Exactly solvable pieces for the spin-1/2 Heisenberg model on a 1/10-depleted square lattice, J = (1, 1, 1, 1)

Spins 1/2 sit on an infinite square lattice with 1/10 of its sites removed. Its 2D cell has nine sites (A, B1 to B4, C1 to C4), and C3(−1,0) is C3 shifted by (−1,0) cells. Each cell's 16 bonds form four symmetry classes:
class 1, J₁ = 1: A–B1, A–B2, A–B3, A–B4 (making four-arm stars)
class 2, J₂ = 1: B1–C3(−1,0), B2–C2, B3–C4, B4–C1 (making dimers)
class 3, J₃ = 1: B1–C1, B2–C3(−1,0), B3–C2, B4–C4 (making dimers)
class 4, J₄ = 1: B1–C4(−1,0), B2–C1(0,1), B3–C3, B4–C2(0,−1) (making dimers)
H = Σ J Sᵢ·Sⱼ counts each bond once, with ħ = 1. Bound the ground-state energy per site, e.

Decimal bounds are rounded outwards (lower ones down, upper ones up). Gaps and percentages come from the printed numbers.

Let cₖ be the mean of ⟨S·S⟩ over class k. The classes have 4/9, 4/9, 4/9 and 4/9 bonds per site, so e = (4/9)c₁ + (4/9)c₂ + (4/9)c₃ + (4/9)c₄. An operator inequality on a small piece, averaged over its symmetry copies, constrains c₁, c₂, c₃ and c₄ in any state. Minimizing e under such constraints gives a lower bound. A piece's sites are numbered as listed, and a sum of spins shares its letter with its quantum number.

Single bonds allow −3/4 ≤ c₁, c₂, c₃, c₄ ≤ 1/4, so e ≥ −4/3, with the optimum c = (−3/4, −3/4, −3/4, −3/4).

Stars.
(a) On the four-arm star {B1, A, C1, C3(−1,0), C4(−1,0)}, K = S₂+S₃+S₄+S₅ and T = S₁+K give S₁·K = (1/2)T(T+1) − (1/2)K(K+1) − 3/8, with minimum −3/2 at (K, T) = (2, 3/2) (next −1 at (1, 1/2), then 0 at (0, 1/2)). Its bonds 1–2 (class 1), 1–4 (class 2), 1–3 (class 3) and 1–5 (class 4) give c₁ + c₂ + c₃ + c₄ ≥ −3/2, which the last optimum's −3 violates.
By (a), e = (4/9)(c₁ + c₂ + c₃ + c₄) ≥ −2/3, now at c = (−3/8, −1/4, −1/4, −5/8).

Complete multipartite pieces.
(b) On the square {A, C1, B1, B4} (opposite corners first), K = S₁+S₂, L = S₃+S₄ and T = K+L give K·L = (1/2)T(T+1) − (1/2)L(L+1) − (1/2)K(K+1), with minimum −2 at (K, L, T) = (1, 1, 0) (next −1 at (1, 1, 1)). Its bonds 1–3, 1–4 (class 1), 2–4 (class 2) and 2–3 (class 3) give 2c₁ + c₂ + c₃ ≥ −2, which the last optimum's −5/4 satisfies.
They gain nothing, as c = (−3/8, −1/4, −1/4, −5/8) still satisfies both inequalities kept for these pieces. The other is 2c₂ + 2c₄ ≥ −2, from equal weights on the square {B1, B3(−1,0), C3(−1,0), C4(−1,0)} (opposite corners first).

Trial states give upper bounds.
Put B1, B2, B3 and B4 down and A, C1, C2, C3 and C4 up in every cell. Then 4 of 4, 4 of 4, 4 of 4 and 4 of 4 bonds are antiparallel, so c = (−1/4, −1/4, −1/4, −1/4) and e ≤ −4/9 < −0.4444.
On each antiparallel bond, with i up and j down, now apply exp(−2iθ SˣᵢSʸⱼ), and write s = sin θ, u = cos θ. These gates commute, and a partner of spin S shortens a site's mean spin by u^(2S). Summing 2S over a site's partners gives m = 4 (A, B1, B2, B3, B4) and 3 (C1, C2, C3, C4). With g = uᵐ⁻¹, a gated bond's ⟨S·S⟩ is multiplied by gᵢgⱼ + s(gᵢ + gⱼ):
  c₁ = −(1/4)u⁶ − (1/2)su³
  c₂ = −(1/4)u⁵ − (1/4)su² − (1/4)su³
  c₃ = −(1/4)u⁵ − (1/4)su² − (1/4)su³
  c₄ = −(1/4)u⁵ − (1/4)su² − (1/4)su³
At s = 0.29, c ≈ (−0.31918, −0.33066, −0.33066, −0.33066) and e ≤ −0.5827.
Or isolate the squares {B1, B3(−1,0), C3(−1,0), C4(−1,0)} and {B2, B4(0,1), C2, C1(0,1)}, repeated in every cell, and leave the other spin unpolarized. Rotation-averaged ground states make all other bonds vanish. On {B1, B3(−1,0), C3(−1,0), C4(−1,0)}, the levels are those of (b). So e ≤ (−2 × 2)/9 = −4/9 < −0.4444.

Each row keeps the pieces above it, except in the last column. Gaps run from the exact fractions above to the −0.5827 of the gated state, relative to its magnitude.
pieces added | inequalities kept for these pieces (the strongest for each left side) | e ≥ | gap | e ≥ from these and single bonds
single bonds | 8 | −1.3334 | 129% | −1.3334
stars | 12 | −0.6667 | 14% | −0.6667
complete multipartite pieces | 2 | −0.6667 | 14% | −1.0000
The last column also rests on:
  for complete multipartite pieces, e = (2/9)c₃ + (2/9)c₄ + (2/9)(2c₁ + c₂ + c₃) + (1/9)(2c₂ + 2c₄) ≥ −1/6 − 1/6 − 4/9 − 2/9 = −1
Of the inequalities kept in all rows together, eleven aren't printed above, as no bound in the table needs them.

So −0.6667 ≤ e ≤ −0.5827.

Varying J₃ alone also uses:
  c₁ + c₂ + c₄ ≥ −5/4, from equal weights on the three-arm star {B1, A, C3(−1,0), C4(−1,0)}
The bound is then a broken line:
J₃ | optimal c | e ≥
0 to 1 | (−1/4, −3/4, −1/4, −1/4) | −5/9 − (1/9)J₃
1 to 2 | (−1/4, −1/4, −3/4, −1/4) | −1/3 − (1/3)J₃